Which excitation classes a density-matrix bound needs: fulvenallene (C₇H₆), (8e, 8o)

The model geometry is C2v, with these bond lengths in Å: C1–C2 1.29; C2–C3 1.31; C3–C4, C3–C7 1.46; C4–C5, C6–C7 1.35; C5–C6 1.45; C1–H1, C1–H2 1.08; C4–H3, C7–H6 1.07; C5–H4, C6–H5 1.08. Angles: C1–C2–C3 180°, C7–C3–C4 106°, H3–C4–C3 124°, H4–C5–C4 127°, H1–C1–C2 122°. Dihedrals: C7–C3–C4–C5 0°, C2–C3–C4–C5 180°, H3–C4–C3–C7 180°, H4–C5–C4–C3 180°, H1–C1–C3–C4 −90°. H is the Coulomb Hamiltonian of 8 electrons in the 8 natural orbitals of a ¹A₁ CASSCF/6-31G solution, with 20 inner orbitals (13 a₁, 1 b₁, 6 b₂) kept full. This finite model is defined by its integrals in double precision, and its lower bounds say nothing about the continuum.

Orbitals (C2v labels; main atomic weights):
1 (b₁): π(C–C); C4/C7 2p 33%, C3 2p 29%, C5/C6 2p 26%
2 (b₂): π(C1–C2); C1 2p 53%, C2 2p 46%
3 (b₁): π(C2–C3, C5–C6); C5/C6 2p 40%, C2 2p 32%
4 (a₂): π(C4–C5, C6–C7); C4/C7 2p 66%, C5/C6 2p 33%
5 (b₁): mixed; C4/C7 2p 38%, C5/C6 2p 30%, C2 2p 26%
6 (b₂): π*(C1–C2); C2 2p 50%, C1 2p 47%
7 (a₂): π*(C–C); C5/C6 2p 66%, C4/C7 2p 34%
8 (b₁): π*(C–C); C3 2p 45%, C2 2p 25%

The determinant Φ with occupations |22220000⟩ lies at −268.3716 hartree. E is H's lowest singlet eigenvalue, in millihartree (mEh) from there, and −E will be called the correlation energy. If operators are sorted by whether each index is filled or empty in Φ, which classes tighten the lower bound?

Energy bounds are rounded outwards (lower ones down, upper ones up). The gaps and percentages that follow come from the printed numbers.

⟨H⟩ is linear in the one- and two-electron density matrices (the moments), so its minimum under conditions that every state obeys is a lower bound, here certified in interval arithmetic. The minimizing moments are called the optimum. With annihilators a, occupations n = a†a and their total N, ⟨B†B⟩ ≥ 0 for any linear combination B of monomials aa (D), a†a† (Q) or a†a (G). For aaa (T1) or a†aa (T2), the three-electron terms cancel in ⟨B†B + BB†⟩ ≥ 0. The moments are spin-invariant, and obey the sum rules ⟨X(N − 8)⟩ = ⟨XS_z⟩ = 0 for X = 1 or a†a.

Full CI (492 ¹A₁ functions) gives a state Ψ with the leading weights |22220000⟩ 0.834, |20220200⟩ 0.033, |22202000⟩ 0.018, |22111010⟩ 0.017, |22022000⟩ 0.016, |12211010⟩ 0.015 and occupations 1.947, 1.921, 1.896, 1.884, 0.144, 0.079, 0.071, 0.058. Ψ proves E ≤ −116.941 and is numerically exact, so a lower bound's gap to that is its own slack. DQG gives E ≥ −128.23 in 0.1 s, a gap of 11.289 mEh, or 9.7% of the correlation energy.

Write o for an annihilator on the filled orbitals 1, 2, 3 and 4, and v for one on the empty 5, 6, 7 and 8. The column Φ has ⟨B†B⟩, or ⟨B†B + BB†⟩, in Φ for a monomial B on distinct spin orbitals. Moments are uncertified. Barring one class of monomials from the B of DQG gives:
class | monomials | Φ | E ≥ without it | factor on the gap
oo (D) | C(8,2) = 28 | 1 | −131.41 | ×1.28
ov (D) | 8×8 = 64 | 0 | −131.76 | ×1.31
vv (D) | C(8,2) = 28 | 0 | −131.64 | ×1.30
o†o† (Q) | C(8,2) = 28 | 0 | −130.71 | ×1.22
o†v† (Q) | 8×8 = 64 | 0 | −129.59 | ×1.12
v†v† (Q) | C(8,2) = 28 | 1 | −130.58 | ×1.21
o†o (G) | 8×8 = 64 | 0 | −660 | ×48.1
o†v (G) | 8×8 = 64 | 0 | −339 | ×19.7
v†o (G) | 8×8 = 64 | 1 | −268.4 | ×13.4
v†v (G) | 8×8 = 64 | 0 | −672 | ×49.2

Without ov, the optimum violates D, for example on orbitals 3 [π(C2–C3, C5–C6)], 4 [π(C4–C5, C6–C7)], 5 [mixed] and 7, 8 [π*(C–C)]. Take B₁ = a₅↑a₄↓, B₂ = a₈↑a₄↓ and B₃ = a₇↓a₃↑.
rounded mean of | Ψ | optimum
B₁†B₁ = n₄↓n₅↑ | 0.0357 | 0.0475
B₂†B₂ = n₄↓n₈↑ | 0.0207 | 0.0104
B₃†B₃ = n₃↑n₇↓ | 0.0236 | 0.0084
B₁†B₂ = n₄↓a†₅↑a₈↑ | 0.0145 | 0.0182
B₁†B₃ = a†₄↓a†₅↑a₇↓a₃↑ | 0.0029 | 0.0067
B₂†B₃ = a†₄↓a†₈↑a₇↓a₃↑ | −0.0043 | −0.0086
For B = B₁ − 2B₂ − 2B₃, the last column gives ⟨B†B⟩ = 0.0475 + 4×0.0104 + 4×0.0084 − 4×0.0182 − 4×0.0067 − 8×0.0086 = −0.0457, against 0.1089 in Ψ.

Without o†o†, the optimum violates Q, for example on orbitals 2 [π(C1–C2)], 4 [π(C4–C5, C6–C7)] and 6 [π*(C1–C2)]. Take B₁ = a†₆↑a†₆↓, B₂ = a†₂↑a†₂↓ and B₃ = a†₄↑a†₄↓.
rounded mean of | Ψ | optimum
B₁†B₁ = (1−n₆↑)(1−n₆↓) = 1 − n₆↑ − n₆↓ + n₆↑n₆↓ | 0.959 | 0.958
B₂†B₂ = (1−n₂↑)(1−n₂↓) = 1 − n₂↑ − n₂↓ + n₂↑n₂↓ | 0.038 | 0.041
B₃†B₃ = (1−n₄↑)(1−n₄↓) = 1 − n₄↑ − n₄↓ + n₄↑n₄↓ | 0.038 | 0.030
B₁†B₂ = a₆↓a₆↑a†₂↑a†₂↓ = a†₂↑a†₂↓a₆↓a₆↑ | −0.191 | −0.195
B₁†B₃ = a₆↓a₆↑a†₄↑a†₄↓ = a†₄↑a†₄↓a₆↓a₆↑ | 0.000 | −0.001
B₂†B₃ = a₂↓a₂↑a†₄↑a†₄↓ = a†₄↑a†₄↓a₂↓a₂↑ | 0.000 | −0.034
For B = B₁ + 4B₂ + 3B₃, the last column gives ⟨B†B⟩ = 0.958 + 16×0.041 + 9×0.030 − 8×0.195 − 6×0.001 − 24×0.034 = −0.498, against 0.381 in Ψ.

Without v†v, the optimum violates G, for example on orbitals 2 [π(C1–C2)], 6 [π*(C1–C2)] and 7 [π*(C–C)]. Take B₁ = a†₆↑a₇↓ and B₂ = a†₂↑a₇↓.
rounded mean of | Ψ | optimum
B₁†B₁ = (1−n₆↑)n₇↓ = n₇↓ − n₆↑n₇↓ | 0.034 | 0.191
B₂†B₂ = (1−n₂↑)n₇↓ = n₇↓ − n₂↑n₇↓ | 0.001 | 0.000
B₁†B₂ = −n₇↓a†₂↑a₆↑ | 0.000 | −0.271
In the last column B₂ has a mean square of about zero, which by Cauchy–Schwarz leaves no room for such a cross term. For B = B₁ + B₂, ⟨B†B⟩ = 0.191 + 0.000 − 2×0.271 = −0.351, against 0.035 in Ψ.

Now add one three-index class to DQG. An eigenvalue is the least value of a condition's mean square over B with coefficients of norm 1, here at the DQG optimum (– if above −10⁻⁵).
class | monomials | Φ | eigenvalue | E ≥ | gap closed
ooo (T1) | C(8,3) = 56 | 1 | – | −128.23 | 0%
oov (T1) | C(8,2)×8 = 224 | 0 | −0.012 | −124.90 | 29%
ovv (T1) | 8×C(8,2) = 224 | 0 | −0.014 | −124.88 | 30%
vvv (T1) | C(8,3) = 56 | 1 | – | −128.23 | 0%
o†oo (T2) | 8×C(8,2) = 224 | 0 | −0.0042 | −128.11 | 1.1%
o†ov (T2) | 8×8×8 = 512 | 0 | −0.0095 | −125.44 | 25%
o†vv (T2) | 8×C(8,2) = 224 | 1 | – | −128.23 | 0%
v†oo (T2) | 8×C(8,2) = 224 | 1 | – | −128.23 | 0%
v†ov (T2) | 8×8×8 = 512 | 0 | −0.012 | −125.19 | 27%
v†vv (T2) | 8×C(8,2) = 224 | 0 | −0.0070 | −127.93 | 2.7%

Within ovv, the DQG optimum violates T1, for example on orbitals 3 [π(C2–C3, C5–C6)], 5 [mixed] and 7, 8 [π*(C–C)]. Take B₁ = a₈↑a₇↑a₃↓ and B₂ = a₇↑a₅↑a₃↓ (braces are anticommutators).
rounded mean of | Ψ | DQG
{B₁†, B₁} = n₃↓n₇↑n₈↑ + (1−n₃↓)(1−n₇↑)(1−n₈↑) = 1 − n₃↓ − n₇↑ − n₈↑ + n₃↓n₇↑ + n₃↓n₈↑ + n₇↑n₈↑ | 0.030 | 0.031
{B₂†, B₂} = n₃↓n₅↑n₇↑ + (1−n₃↓)(1−n₅↑)(1−n₇↑) | 0.014 | 0.000
{B₁†, B₂} = −[n₃↓n₇↑ − (1−n₃↓)(1−n₇↑)]a†₈↑a₅↑ = (1 − n₃↓ − n₇↑)a†₈↑a₅↑ | 0.014 | 0.017
In the last column B₂ has a mean square of about zero, which by Cauchy–Schwarz leaves no room for such a cross term. For B = B₁ − 2B₂, ⟨B†B + BB†⟩ = 0.031 + 4×0.000 − 4×0.017 = −0.037, against 0.030 in Ψ. Alone, this 2×2 block gives E ≥ −128.00, closing 2.0% of the gap.

Two classes in the same B also bring their cross terms. The best six of the 21 pairs within T1 or T2:
pair | their separate shares | E ≥ | gap closed
oov with ovv | 29% and 30% | −122.05 | 55%
o†ov with v†ov | 25% and 27% | −122.32 | 52%
o†oo with v†ov | 1.1% and 27% | −123.08 | 46%
o†ov with v†vv | 25% and 2.7% | −123.15 | 45%
ooo with ovv | 0% and 30% | −123.55 | 41%
oov with vvv | 29% and 0% | −123.60 | 41%

Across oov and ovv, the DQG optimum violates T1, for example on orbitals 3 [π(C2–C3, C5–C6)], 4 [π(C4–C5, C6–C7)], 5 [mixed] and 7 [π*(C–C)]. Take B₁ = a₇↑a₅↑a₄↓ and B₂ = a₇↑a₄↑a₃↓.
rounded mean of | Ψ | DQG
{B₁†, B₁} = n₄↓n₅↑n₇↑ + (1−n₄↓)(1−n₅↑)(1−n₇↑) = 1 − n₄↓ − n₅↑ − n₇↑ + n₄↓n₅↑ + n₄↓n₇↑ + n₅↑n₇↑ | 0.0089 | 0.0135
{B₂†, B₂} = n₃↓n₄↑n₇↑ + (1−n₃↓)(1−n₄↑)(1−n₇↑) | 0.0131 | 0.0008
{B₁†, B₂} = [n₇↑ + (1−n₇↑)]a†₄↓a†₅↑a₄↑a₃↓ = a†₄↓a†₅↑a₄↑a₃↓ | 0.0007 | −0.0050
In the last column the cross term's size exceeds the Cauchy–Schwarz limit √(0.0135×0.0008) = 0.0033. For B = B₁ + 2B₂, ⟨B†B + BB†⟩ = 0.0135 + 4×0.0008 − 4×0.0050 = −0.0033, against 0.0641 in Ψ. Alone, this 2×2 block gains next to nothing.

Across o†ov and v†ov, the DQG optimum violates T2, for example on orbitals 2 [π(C1–C2)], 4 [π(C4–C5, C6–C7)] and 7, 8 [π*(C–C)]. Take B₁ = a†₈↓a₈↑a₄↑, B₂ = a†₇↓a₇↑a₄↑ and B₃ = a†₂↓a₇↑a₂↑, with {B₁†, B₃} = 0.
rounded mean of | Ψ | DQG
{B₁†, B₁} = n₄↑n₈↑(1−n₈↓) + (1−n₄↑)(1−n₈↑)n₈↓ = n₈↓ + n₄↑n₈↑ − n₄↑n₈↓ − n₈↑n₈↓ | 0.01613 | 0.00660
{B₂†, B₂} = n₄↑n₇↑(1−n₇↓) + (1−n₄↑)(1−n₇↑)n₇↓ | 0.01334 | 0.00181
{B₃†, B₃} = n₂↑(1−n₂↓)n₇↑ + (1−n₂↑)n₂↓(1−n₇↑) | 0.00149 | 0.00054
{B₁†, B₂} = [n₄↑ + (1−n₄↑)]a†₇↓a†₈↑a₈↓a₇↑ = a†₇↓a†₈↑a₈↓a₇↑ | −0.00193 | 0.00282
{B₂†, B₃} = [n₇↑ + (1−n₇↑)]a†₂↓a†₄↑a₇↓a₂↑ = a†₂↓a†₄↑a₇↓a₂↑ | 0.00005 | −0.00117
For B = B₁ − 2B₂ − 2B₃, the last column gives ⟨B†B + BB†⟩ = 0.00660 + 4×0.00181 + 4×0.00054 − 4×0.00282 − 8×0.00117 = −0.00464, against 0.08357 in Ψ. Alone, this 3×3 block gains next to nothing.

From the best pair, classes are added according to the eigenvalue that they expose at the last optimum.
added | eigenvalue | spin-adapted operators | E ≥ | gap over −E | DQG gap closed | seconds
oov, ovv | −0.015 | 176 | −122.05 | 4.4% | 55% | 0.3
ooo | −0.0059 | 200 | −120.59 | 3.1% | 68% | 0.2
vvv | −0.0020 | 224 | −119.85 | 2.5% | 74% | 0.3
o†ov | −0.00081 | 416 | −119.76 | 2.4% | 75% | 0.4
v†oo, v†vv | −0.0042 | 592 | −118.95 | 1.7% | 82% | 0.5
v†ov | −0.0043 | 784 | −118.315 | 1.2% | 88% | 1
o†oo | −0.00053 | 872 | −117.754 | 0.70% | 93% | 1.2
o†vv | −0.00024 | 960 | −117.244 | 0.26% | 97% | 1.5

With 18% of the operators, oov and ovv bring 56% of what all of T1 and T2 bring.